Barta bounds for the 1sσ level of FB¹³⁺ at R = 0.15

An electron in ℝ³ has H = −½Δ − 9/r_A − 5/r_B in atomic units, with A and B fixed 0.15 apart. With ξ = (r_A+r_B)/0.15 and η = (r_B−r_A)/0.15, 1sσ is f(ξ)g(η), where f has no node and g has no node. We enclose its energy E without any integral.

Bounds are rounded outwards (lower ones down, upper ones up). Gaps come from the printed bounds.

The atomic ψ = exp(−9r_A) has Hψ/ψ = −81/2 − 5/r_B, which has no floor. With both cusps, exp(−9r_A − 5r_B) has Hψ/ψ = −53 − 45cos θ, where AB subtends θ at the electron, so −98 ≤ E ≤ −8.

For E = −(800/9)p², 2r_Ar_B(H−E) acts on fg as the sum of
X = −(ξ²−1)∂² − 2ξ∂ + p²(ξ²−1) − 2.1ξ and Y = −(1−η²)∂² + 2η∂ + p²(1−η²) − 0.6η.
X's lowest eigenvalue α and Y's lowest β grow with p and cancel at 1sσ, so α + β ≥ 0 at some p proves E ≥ −(800/9)p². By Barta's inequality they lie within the ranges of Xf/f and Yg/g for positive trial functions.

From below, take p = 0.904, t = (ξ−1)/(ξ+1) in [0,1), and f = (ξ+1)^(0.162) e^(−0.904ξ)h(t). Then Xf/f has the term (1.808×1.162 − 2.1)ξ ≥ 0.000896, and the rest is −0.4549 − 0.0262t − [t(1−t)²h″ + (1 − 5.292t + 0.676t²)h′]/h. Put h = exp(∫v dt) with v = 0.006. That makes the rest
−0.4609 + 0.0055t − 0.0040t² − (4×10⁻⁵)t³,
whose turning and end values are −0.4609 at t = 0, −0.4590 at 0.68 and −0.4594 at 1. Adding the ξ term's 0.000896, α ≥ −0.460.
Put g = exp(∫v dη) with v = 0.337 + 0.239η − 0.044η². Then Yg/g = 0.8172 − 0.6η − 0.8172η² − (1−η²)(0.3526 + 0.0731η + 0.0275η² − 0.0210η³ + 0.0019η⁴) + 2η(0.337 + 0.239η − 0.044η²)
= 0.4646 + 0.0009η − 0.0141η² + 0.0061η³ + 0.0255η⁴ − 0.0210η⁵ + 0.0019η⁶,
whose turning and end values are 0.4920 at η = −1, 0.4622 at −0.50, 0.4647 at 0.03, 0.4632 at 0.60, 0.4640 at 0.992 and 0.4640 at 1. So β ≥ 0.462, α + β ≥ 0.002, and E ≥ −(800/9)(0.904)² ≥ −72.65. Here and below, coefficients are shown rounded, but each step and value uses the exact ones.

From above, take p = 0.901, and f = (ξ+1)^(0.165) e^(−0.901ξ)h(t). Then Xf/f has the term (1.802×1.165 − 2.1)ξ ≤ −0.00067, and the rest is −0.4623 − 0.0272t − [t(1−t)²h″ + (1 − 5.274t + 0.67t²)h′]/h. Put h = exp(∫v dt) with v = 0.005. That makes the rest
−0.4673 − 0.0009t − 0.0033t² − (3×10⁻⁵)t³,
which runs from −0.4673 at t = 0 to −0.4715 at 1. Adding the ξ term's −0.00067, α ≤ −0.468.
Put g = exp(∫v dη) with v = 0.341 + 0.232η − 0.041η². Then Yg/g = 0.8118 − 0.6η − 0.8118η² − (1−η²)(0.3483 + 0.0762η + 0.0259η² − 0.0190η³ + 0.0017η⁴) + 2η(0.341 + 0.232η − 0.041η²)
= 0.4635 + 0.0058η − 0.0254η² + 0.0132η³ + 0.0242η⁴ − 0.0190η⁵ + 0.0017η⁶,
whose turning and end values are 0.4640 at η = −1, 0.4517 at −0.72, 0.4639 at 0.13, 0.4624 at 0.64 and 0.4640 at 1. So β ≤ 0.464, α + β ≤ −0.004, and E ≤ −(800/9)(0.901)² ≤ −72.16.

At p = 0.904, α's floor −0.460 becomes −0.481 without the coefficient 0.006. At p = 0.904, β's floor 0.462 becomes −0.21 without the coefficient 0.337, −0.02 without the coefficient 0.239 and 0.40 without the coefficient −0.044. Without (ξ+1)^(0.162), Xf/f would fall like −0.292ξ and give no bound.

Tuning p and the polynomials in the two exponents, of the listed degrees in t and η, gives these bounds on E. It starts from a fit to the finite-difference results below. The slack is how far the floors lie under α and β at the true p.
degrees | lower | upper | gap/(−E) | slack under α, β | time
0, 0 | −146 | −57 | 123% | 0.02, 1 | 2 ms
0, 1 | −98.1 | −66.6 | 43% | 0.02, 0.5 | 30 ms
1, 2 | −73.8 | −71.2 | 3.6% | 0.0005, 0.03 | 60 ms
1, 3 | −72.52 | −72.32 | 0.28% | 0.0005, 0.002 | 50 ms
2, 4 | −72.467 | −72.386 | 0.11% | 2×10⁻⁵, 0.001 | 50 ms
3, 6 | −72.4285 | −72.4267 | 0.0025% | 1×10⁻⁶, 2×10⁻⁵ | 70 ms
4, 8 | −72.427552 | −72.427528 | 3.3×10⁻⁵% | <10⁻⁶, <10⁻⁶ | 80 ms

Finite differences, uncertified, give E ≈ −72.4275 and α = −β ≈ −0.4631. At degree 3, the best Yg/g touches its floor at −0.49 (weight 0.41) and 0.69 (weight 0.59), the weights being the Lagrange multipliers of the search for the highest floor. As a distribution these have ⟨η⟩ = 0.21 and ⟨η²⟩ = 0.38, against the true 0.23 and 0.37.